Moment hierarchy for the transverse-field Ising antiferromagnet on the pyrochlore lattice, h = 2

Spins 1/2 with Pauli matrices X, Y, Z sit on the infinite pyrochlore lattice (corner-sharing tetrahedra). Its 3D cell has four sites (A1 to A4), and A2(0,0,−1) is A2 shifted by (0,0,−1) cells. Each cell's twelve bonds are equivalent, with J = 1: A1–A2, A1–A2(0,0,−1), A1–A3, A1–A3(1,0,0), A1–A4, A1–A4(0,1,0), A2–A3, A2–A3(1,0,1), A2–A4, A2–A4(0,1,1), A3–A4, A3–A4(−1,1,0).
H = Σ J ZᵢZⱼ − h Σ Xᵢ counts each bond once, with h = 2. Bound the ground-state energy per site, e.

Bounds and proved ranges are rounded outwards (lower ends down, upper ends up). Gaps and percentages come from the printed numbers.

Let z be the mean of ⟨ZZ⟩ over the bonds and x that of ⟨X⟩ over the sites. Then e = 3z − 2x. Squares give a first bound. Products are symmetrized, so that anticommuting strings cancel, and a string outside H is bounded by ±1.
Call A1 site 0 and A2, A3, A4, A2(0,0,−1), A3(1,0,0), A4(0,1,0) sites 1 to 6, with T₁ = Z₀Z₁+Z₀Z₂+Z₀Z₃+Z₀Z₄+Z₀Z₅+Z₀Z₆ and T₂ = X₀. For V = −1.36 − 0.22 T₁ + T₂,
  0 ≤ V² = 1.8496 + 0.5984 T₁ − 2.72 T₂ + 0.0484 T₁² − 0.44 T₁T₂ + T₂².
On average T₁ = 6z, T₂ = x, T₁² ≤ 24 + 12z, T₁T₂ = 0 and T₂² = 1, so 4.1712 z − 2.72 x ≥ −4.0112.
Multiplying by 0.7192 gives e ≥ −2.88486 + R, with the remainder R = 0.00008 z − 0.04378 x (rounded away from zero). Since z ≥ −1 and x ≤ 1, R ≥ −0.04386. So e ≥ −2.9288.

Any state bounds e from above. These repeat a unit along the given cell vectors, perhaps with commuting or disjoint gates on top, so that interval arithmetic can evaluate them on the infinite lattice.
optimized unit | repeated by | e ≤
four unentangled spins | (1,0,0) (0,1,0) (0,0,1) | −2 + 10⁻⁶
four spins with 12 commuting gates exp(−iθSᶻSᶻ), one a bond, in local axes | (1,0,0) (0,1,0) (0,0,1) | −2.2363
one 16-site cluster | (1,1,1) (1,−1,1) (1,−1,−1) | −2.1736
one 16-site cluster joined by four 4-site gates | (1,1,1) (1,−1,1) (1,−1,−1) | −2.2445

The matrix ⟨P†Q⟩ over any list of operators is positive semidefinite in every state. A ground state averaged over symmetries keeps its energy, so entries can be equated under translations and 48 point operations, and many vanish or coincide by spin symmetries and time reversal. Optimizing over the remaining entries, or moments, is a semidefinite program, whose dual certificate is verified in interval arithmetic. The list is centred on A1, with 1 included, and reach is the sum of an operator's sites' distances from the centre, in bonds. For example, with A1, A2, A3, A4 as sites 0 to 3, the matrix's real part includes
P \ Q | Z₀ | Z₁ | Z₂ | Z₃ | iY₀
Z₀ | 1 | z | z | z | x
Z₁ | z | 1 | z | z | 0
Z₂ | z | z | 1 | z | 0
Z₃ | z | z | z | 1 | 0
iY₀ | x | 0 | 0 | 0 | 1

rung | operators added (how many) | moments | e ≥ | relative gap to −2.2445 | uncertified z, x | seconds
1 | X, Y, Z to reach 1 (21); H's own bond strings to reach 1 (6) | 13 | −2.2890 | 2.0% | −0.17, 0.89 | <0.1
2 | X, Y, Z to reach 2 (75); H's own bond strings to reach 4 (48) | 120 | −2.2709 | 1.2% | −0.16, 0.90 | <0.1
3 | other Pauli strings on bonds to reach 2 (96) | 302 | −2.2573 | 0.57% | −0.15, 0.91 | 0.3
4 | products of spins two steps apart to reach 2 (243) | 860 | −2.2563 | 0.53% | −0.15, 0.91 | 2
5 | X, Y, Z to reach 3 (219); three-spin products to reach 2 (405) | 2706 | −2.2546 | 0.45% | −0.14, 0.91 | 33
Three-spin products live on connected triples.

Starting from rung 4's −2.2563, each group of operators is either dropped or extended by one shell, and the extensions' gains were used to choose rung 5:
operators | e ≥ if dropped | next reach (how many) | moments | e ≥ if extended
X, Y, Z | −2.2599 | 3 (219) | 1409 | −2.2553
H's own bond strings | −2.2565 | 5 (102) | 1187 | −2.2563
other Pauli strings on bonds | −2.2638 | 3 (240) | 1427 | −2.2557
products of spins two steps apart | −2.2573 | 3 (567) | 2593 | −2.2560
three-spin products | absent | 2 (405) | 1182 | −2.2558
Dropping other Pauli strings on bonds costs most, 0.0075 or 64% of that rung's gap. Of the extensions that were run, that of X, Y, Z gains most, 0.001 or 8.5% of that rung's gap.

Rung 5 raises the −2.9288 worked out above to −2.2546, with a separate certificate that isn't printed. So −2.2546 ≤ e ≤ −2.2445, which is 0.2445 to 0.2546 below the unentangled state's −2. Diagonalizing 16 sites with periods (1,1,1) (1,−1,1) (1,−1,−1) gives an uncertified −2.2598, which the lower bound rules out for the infinite lattice. Minimizing and maximizing a mean under rung 4 and e ≤ −2.2445 bounds it too.
symmetry-averaged mean | rung 5, uncertified | best trial state | proved range
z | −0.144 | −0.135 | −0.172 to −0.118
x | 0.911 | 0.920 | 0.865 to 0.945
ZZ on A1–A2(1,0,0) (2 steps) | 0.029 | not run | −0.011 to 0.073
ZZ on A1–A1(1,0,0) (2 steps) | 0.028 | not run | −0.042 to 0.112
ZZ on A1–A1(1,−1,0) (3 steps) | −0.010 | not run | −0.129 to 0.126
ZZ on A1–A2(1,−1,0) (3 steps) | −0.006 | not run | −0.121 to 0.117
ZZ on A1–A1(1,1,1) (4 steps) | 0.003 | not run | not run

At other values of h, rung 4 and a state with commuting gates, its repeating unit and angles chosen afresh for each row, give these bounds, beside the rung's uncertified means:
h | e ≥ | e ≤ | relative gap | z | x | ZZ on A1–A2(1,0,0)
0.5 | −1.0897 | −1.0649 | 2.3% | −0.29 | 0.43 | 0.09
1 | −1.4025 | −1.3378 | 4.8% | −0.21 | 0.76 | 0.06
1.5 | −1.8117 | −1.7783 | 1.9% | −0.17 | 0.86 | 0.04
2.5 | −2.7181 | −2.7051 | 0.48% | −0.13 | 0.94 | 0.02
3 | −3.1900 | −3.1810 | 0.28% | −0.11 | 0.95 | 0.02
4 | −4.1513 | −4.1464 | 0.12% | −0.09 | 0.97 | 0.01